Sharing out the kinetic energy in H₆⁵⁺ as a piece of the body-centred cubic lattice

Nuclei 1–6, each of charge 1, are fixed at (0,2,1), (1,1,0), (2,0,1), (2,2,1), (2,2,3) and (3,3,2), in units of 2/√3. An electron in ℝ³, at distances r₁, …, r₆ from them, has H = −½Δ − 1/r₁ − … − 1/r₆ in atomic units. How well do fragments of fewer than 6 nuclei bound its ground energy E from below?

Bounds are rounded outwards (lower ones down, upper ones up). Gaps, and the percentages of them closed, come from the printed bounds.

The point group Cs makes the sites within {1,3} equivalent. The distances are
site | to 1 | to 2 | to 3 | to 4 | to 5 | to 6
1 | 0 | 2 | 3.27 | 2.31 | 3.27 | 3.83
2 | 2 | 0 | 2 | 2 | 3.83 | 4
4 | 2.31 | 2 | 2.31 | 0 | 2.31 | 2
5 | 3.27 | 3.83 | 3.27 | 2.31 | 0 | 2
6 | 3.83 | 4 | 3.83 | 2 | 2 | 0

If H is an average of Hamiltonians with charges on fewer sites, E is at least the average of their ground energies, since H's ground state is a trial state for each of these fragments. If each fragment's weight is shared among its images under Cs, it's enough to match the total charges 2 on {1,3}, 1 on {2}, 1 on {4}, 1 on {5} and 1 on {6}. Single atoms do best with charge 6 each and the weights 1/3, 1/6, 1/6, 1/6 and 1/6, which gives E ≥ −18. For more sites, a search with linear programs picks weights, and charges in steps of 0.5. Beyond pairs it skips some sets of sites, favouring the most spread out. Pairs are certified in spheroidal coordinates, larger fragments by Birman–Schwinger.

With nearest-neighbour pairs:
−½Δ − 4/r₁ − 2/r₂ (sites 2 apart) ≥ −9.003, weight 1/2
−½Δ − 4/r₄ − 2/r₆ (sites 2 apart) ≥ −9.003, weight 1/4
−½Δ − 4/r₅ − 2/r₆ (sites 2 apart) ≥ −9.003, weight 1/4
The charges add up: (1/2)(4) = 2 on {1,3}; (1/2)(2) = 1 on {2}; (1/4)(4) = 1 on {4}; (1/4)(4) = 1 on {5}; (1/4)(2) + (1/4)(2) = 1 on {6}. So E ≥ −(1/2)(9.003) − (1/4)(9.003) − (1/4)(9.003) ≥ −9.003.

With all pairs:
−½Δ − 3/r₁ − 3/r₄ (sites 2.31 apart) ≥ −5.853, weight 1/3
−½Δ − 3/r₁ − 3/r₆ (sites 3.83 apart) ≥ −5.286, weight 1/3
−½Δ − 3/r₂ − 3/r₅ (sites 3.83 apart) ≥ −5.286, weight 1/3
The charges add up: (1/3)(3) + (1/3)(3) = 2 on {1,3}; (1/3)(3) = 1 on {2}; (1/3)(3) = 1 on {4}; (1/3)(3) = 1 on {5}; (1/3)(3) = 1 on {6}. So E ≥ −(1/3)(5.853) − (1/3)(5.286) − (1/3)(5.286) ≥ −5.475.

With triples:
−½Δ − 2/r₁ − 2/r₃ − 2/r₄ (sites 3.27, 2.31, 2.31 apart) ≥ −3.842, weight 1/2
−½Δ − 2/r₂ − 2/r₅ − 2/r₆ (sites 3.83, 4, 2 apart) ≥ −3.726, weight 1/2
The charges add up: (1/2)(4) = 2 on {1,3}; (1/2)(2) = 1 on {2}; (1/2)(2) = 1 on {4}; (1/2)(2) = 1 on {5}; (1/2)(2) = 1 on {6}. So E ≥ −(1/2)(3.842) − (1/2)(3.726) ≥ −3.784.

With quadruples:
−½Δ − 1/r₁ − 1.5/r₂ − 1.5/r₄ − 1.5/r₅ (sites 2, 2.31, 3.27, 2, 3.83, 2.31 apart) ≥ −3.119, weight 1/3
−½Δ − 1.5/r₁ − 1.5/r₂ − 1.5/r₄ − 1.5/r₅ ≥ −3.423, weight 1/18
−½Δ − 1.5/r₁ − 1.5/r₂ − 1.5/r₅ − 1.5/r₆ (sites 2, 3.27, 3.83, 3.83, 4, 2 apart) ≥ −2.947, weight 5/18
−½Δ − 1.5/r₁ − 1.5/r₃ − 1/r₄ − 1.5/r₆ (sites 3.27, 2.31, 3.83, 2.31, 3.83, 2 apart) ≥ −2.692, weight 1/6
−½Δ − 2/r₁ − 2/r₃ − 1.5/r₄ − 2/r₆ ≥ −4.080, weight 1/6
The charges add up: (1/3)(1) + (1/18)(1.5) + (5/18)(1.5) + (1/6)(3) + (1/6)(4) = 2 on {1,3}; (1/3)(1.5) + (1/18)(1.5) + (5/18)(1.5) = 1 on {2}; (1/3)(1.5) + (1/18)(1.5) + (1/6)(1) + (1/6)(1.5) = 1 on {4}; (1/3)(1.5) + (1/18)(1.5) + (5/18)(1.5) = 1 on {5}; (5/18)(1.5) + (1/6)(1.5) + (1/6)(2) = 1 on {6}. So E ≥ −(1/3)(3.119) − (1/18)(3.423) − (5/18)(2.947) − (1/6)(2.692) − (1/6)(4.080) ≥ −3.178.

All 6 nuclei together, with 10 Sturmian shells each, give −2.8872 ≤ E ≤ −2.8781 in 4.2 s. Gaps are measured from −2.8781.
fragments | site sets tried | lower | gap/(−E) | previous gap closed | added time
atoms | 5 | −18 | 525% | – | –
nearest-neighbour pairs | 4 | −9.003 | 213% | 59% | 0.4 s
all pairs | 11 | −5.475 | 90% | 58% | 0.4 s
triples | 8 | −3.784 | 31% | 65% | 14 s
quadruples | 7 | −3.178 | 10% | 67% | 29 s

By weight, the chosen pairs are 3.32 apart, against 2.82 over all 15 pairs. Searching again without one pair and its equivalents takes −5.475 to −5.510 for {1,4}, −5.510 for {1,6} and −5.510 for {2,5}. The pair bound lets each fragment choose its own state, with these uncertified moments:
state | ⟨−½Δ⟩ | ⟨1/r⟩ at 1,3 | ⟨1/r⟩ at 2 | ⟨1/r⟩ at 4 | ⟨1/r⟩ at 5 | ⟨1/r⟩ at 6
{1,4}, charges 3, 3 | 4.27 | 1.69 | – | 1.69 | – | –
{1,6}, charges 3, 3 | 4.49 | 1.63 | – | – | – | 1.63
{2,5}, charges 3, 3 | 4.49 | – | 1.63 | – | 1.63 | –
all 6 | 0.62 | 0.510 | 0.638 | 0.953 | 0.453 | 0.445
On average they pay 4.42 of kinetic energy for 9.90 of attraction, where the real state pays 0.62 for 3.5.

The nuclei repel by at least 5.750, so the −5.475 from all pairs, unlike the atoms' bound, puts this geometry above −0.5, the energy of hydrogen and 5 distant bare nuclei.